Sturmian bounds for H₆⁵⁺ as a piece of the triangular lattice

Nuclei 1–6, each of charge 1, are fixed in the xy plane at (0,0), (1,1), (2,0), (3,1), (5,1) and (6,2), with x in units of 0.5 and y in units of 0.5√3. An electron in ℝ³, at distances r₁, …, r₆ from them, has H = −½Δ − 1/r₁ − … − 1/r₆ in atomic units. We enclose its ground energy E.

Bounds are rounded outwards (lower ones down, upper ones up), and the ratios Mv/v up for E's lower bound and down for its upper one. Gaps and percentages of −E come from the printed bounds.

The point group is Cs, and no two sites are equivalent. The table gives the distances Rᵢⱼ, the potential of the other charges Zⱼ, and ⟨H⟩ (rounded up) in each nucleus's own 1s orbital. Distances, overlaps and matrices are shown rounded, but used unrounded.
site | to 1 | to 2 | to 3 | to 4 | to 5 | to 6 | Σ Zⱼ/Rᵢⱼ | 1s energy
1 | 0 | 1 | 1 | 1.73 | 2.65 | 3.46 | 3.24 | −3.14
2 | 1 | 0 | 1 | 1 | 2 | 2.65 | 3.88 | −3.53
3 | 1 | 1 | 0 | 1 | 1.73 | 2.65 | 3.96 | −3.58
4 | 1.73 | 1 | 1 | 0 | 1 | 1.73 | 4.15 | −3.74
5 | 2.65 | 2 | 1.73 | 1 | 0 | 1 | 3.46 | −3.33
6 | 3.46 | 2.65 | 2.65 | 1.73 | 1 | 0 | 2.62 | −2.78
Site 4 gives E ≤ −3.74, and merging all 6 units of charge gives E ≥ −18.

In the inner product of −½Δ + k²/2, k/rᵢ = Σₙ Pᵢₙ/n, where Pᵢₙ projects on the n² Sturmians of shell n about site i (hydrogen orbitals, all with exponent k). So H ≥ −k²/2 exactly when K = Σ ZᵢPᵢₙ/n is at most k (Birman–Schwinger). Past shell N, replacing 1/n by 1/(N+1) raises K and gives a lower bound on E, while replacing it by 0 gives an upper bound. As Σₙ Pᵢₙ = 1, either leaves a finite matrix.

For N = 1, K ≤ 3 + ½Σ ZᵢPᵢ₁, and that sum's nonzero eigenvalues are those of Mᵢⱼ = S(Rᵢⱼ)Zⱼ, with the overlap S(R) = (1+kR)e^(−kR). For a positive v, the top one lies between the least and greatest (Mv)ᵢ/vᵢ (Collatz–Wielandt). At k = 3.7, S(1) = 0.116, S(1.73) = 0.012, S(2) = 0.0051, S(2.65) = 0.00060 and the rest are under 0.0005. Here are M and a v:
M | 1 | 2 | 3 | 4 | 5 | 6 | v | Mv/v
1 | 1 | 0.116 | 0.116 | 0.012 | 0.001 | <0.001 | 1 | 1.246
2 | 0.116 | 1 | 0.116 | 0.116 | 0.005 | 0.001 | 1 | 1.355
3 | 0.116 | 0.116 | 1 | 0.116 | 0.012 | 0.001 | 1 | 1.362
4 | 0.012 | 0.116 | 0.116 | 1 | 0.116 | 0.012 | 1 | 1.374
5 | 0.001 | 0.005 | 0.012 | 0.116 | 1 | 0.116 | 1 | 1.251
6 | <0.001 | 0.001 | 0.001 | 0.012 | 0.116 | 1 | 1 | 1.130
So K ≤ 3 + 1.374/2 ≤ 3.7, and E ≥ −6.845.
For the upper bound, K ≥ Σ ZᵢPᵢ₁. At k = 2.1, S(1) = 0.380, S(1.73) = 0.122, S(2) = 0.078, S(2.65) = 0.025 and S(3.46) = 0.0057. Here are M and a v:
M | 1 | 2 | 3 | 4 | 5 | 6 | v | Mv/v
1 | 1 | 0.380 | 0.380 | 0.122 | 0.025 | 0.006 | 6 | 2.199
2 | 0.380 | 1 | 0.380 | 0.380 | 0.078 | 0.025 | 8 | 2.102
3 | 0.380 | 0.380 | 1 | 0.380 | 0.122 | 0.025 | 8 | 2.129
4 | 0.122 | 0.380 | 0.380 | 1 | 0.380 | 0.122 | 8 | 2.133
5 | 0.025 | 0.078 | 0.122 | 0.380 | 1 | 0.380 | 5 | 2.185
6 | 0.006 | 0.025 | 0.025 | 0.122 | 0.380 | 1 | 3 | 2.104
So K reaches 2.102 ≥ 2.1, and E ≤ −2.205.

More shells, with k tuned, give these bounds in interval arithmetic. Only functions invariant under Cs are needed, as the ground state is positive.
N | functions | tail 6/(N+1) | lower | upper | gap/(−E) | time
1 | 6 | 3 | −6.72 | −2.24 | 99% | 80 ms
2 | 24 | 2 | −5.04 | −3.37 | 37% | 60 ms
3 | 60 | 3/2 | −4.69 | −3.99 | 15% | 70 ms
4 | 120 | 6/5 | −4.59 | −4.30 | 6.4% | 80 ms
6 | 336 | 6/7 | −4.543 | −4.488 | 1.2% | 0.2 s
8 | 720 | 2/3 | −4.535 | −4.517 | 0.40% | 0.8 s
11 | 1716 | 1/2 | −4.5313 | −4.5253 | 0.13% | 7.2 s
From N = 6 to 11 the gap falls like N^−3.7. The upper bound passes site 4's −3.74 by N = 3. An uncertified Ritz calculation in 294 Gaussians gives −4.5290.

A cut only misprices the weight beyond it. Here, uncertified, are the N = 11 trial state's weights ⟨Pᵢₙ⟩ in percent, the Gaussians' ⟨1/rᵢ⟩ = −∂E/∂Zᵢ, and the same derivative of the N = 2 lower bound.
site | n=1 | 2 | 3 | 4 | 5 | 6 | n>6 | ⟨1/rᵢ⟩ | at N=2
1 | 12.4 | 30.5 | 33.3 | 15.2 | 4.7 | 1.7 | 2.2 | 0.865 | 1.20
2 | 33.5 | 42.2 | 18.6 | 3.5 | 1.0 | 0.4 | 0.8 | 1.22 | 1.52
3 | 37.1 | 42.4 | 16.1 | 2.6 | 0.8 | 0.3 | 0.7 | 1.27 | 1.55
4 | 42.6 | 37.6 | 16.0 | 2.1 | 0.9 | 0.2 | 0.6 | 1.33 | 1.42
5 | 9.0 | 21.2 | 31.4 | 23.8 | 8.8 | 2.8 | 3.0 | 0.757 | 0.923
6 | 1.0 | 5.3 | 15.6 | 26.0 | 25.3 | 14.2 | 12.6 | 0.477 | 0.804
So ⟨−½Δ⟩ ≈ −4.529 + 0.865 + 1.22 + 1.27 + 1.33 + 0.757 + 0.477 ≈ 1.4. Cutting only some sites from 8 shells to 2 drops the lower bound from −4.535 to −4.770 for {6} (5.2% of −E), −4.635 for {5} (2.2%), −4.598 for {1} (1.4%), −4.551 for {2} (0.35%), −4.548 for {3} (0.29%) and −4.546 for {4} (0.24%).

Taking one nucleus away, with the others fixed, releases its repulsion less the rise in E:
removed | N | new E | repulsion lost | net energy released
1 | 10 | [−3.7974, −3.7917] | [3.2439, 3.2440] | [2.504, 2.517]
2 | 12 | [−3.5234, −3.5192] | [3.8779, 3.8780] | [2.865, 2.877]
3 | 12 | [−3.4729, −3.4685] | [3.9553, 3.9554] | [2.892, 2.903]
4 | 10 | [−3.4166, −3.4070] | [4.1547, 4.1548] | [3.030, 3.047]
5 | 12 | [−3.8721, −3.8677] | [3.4553, 3.4554] | [2.791, 2.803]
6 | 10 | [−4.0816, −4.0766] | [2.6219, 2.6220] | [2.167, 2.179]
Losing nucleus 4 provably releases most among these.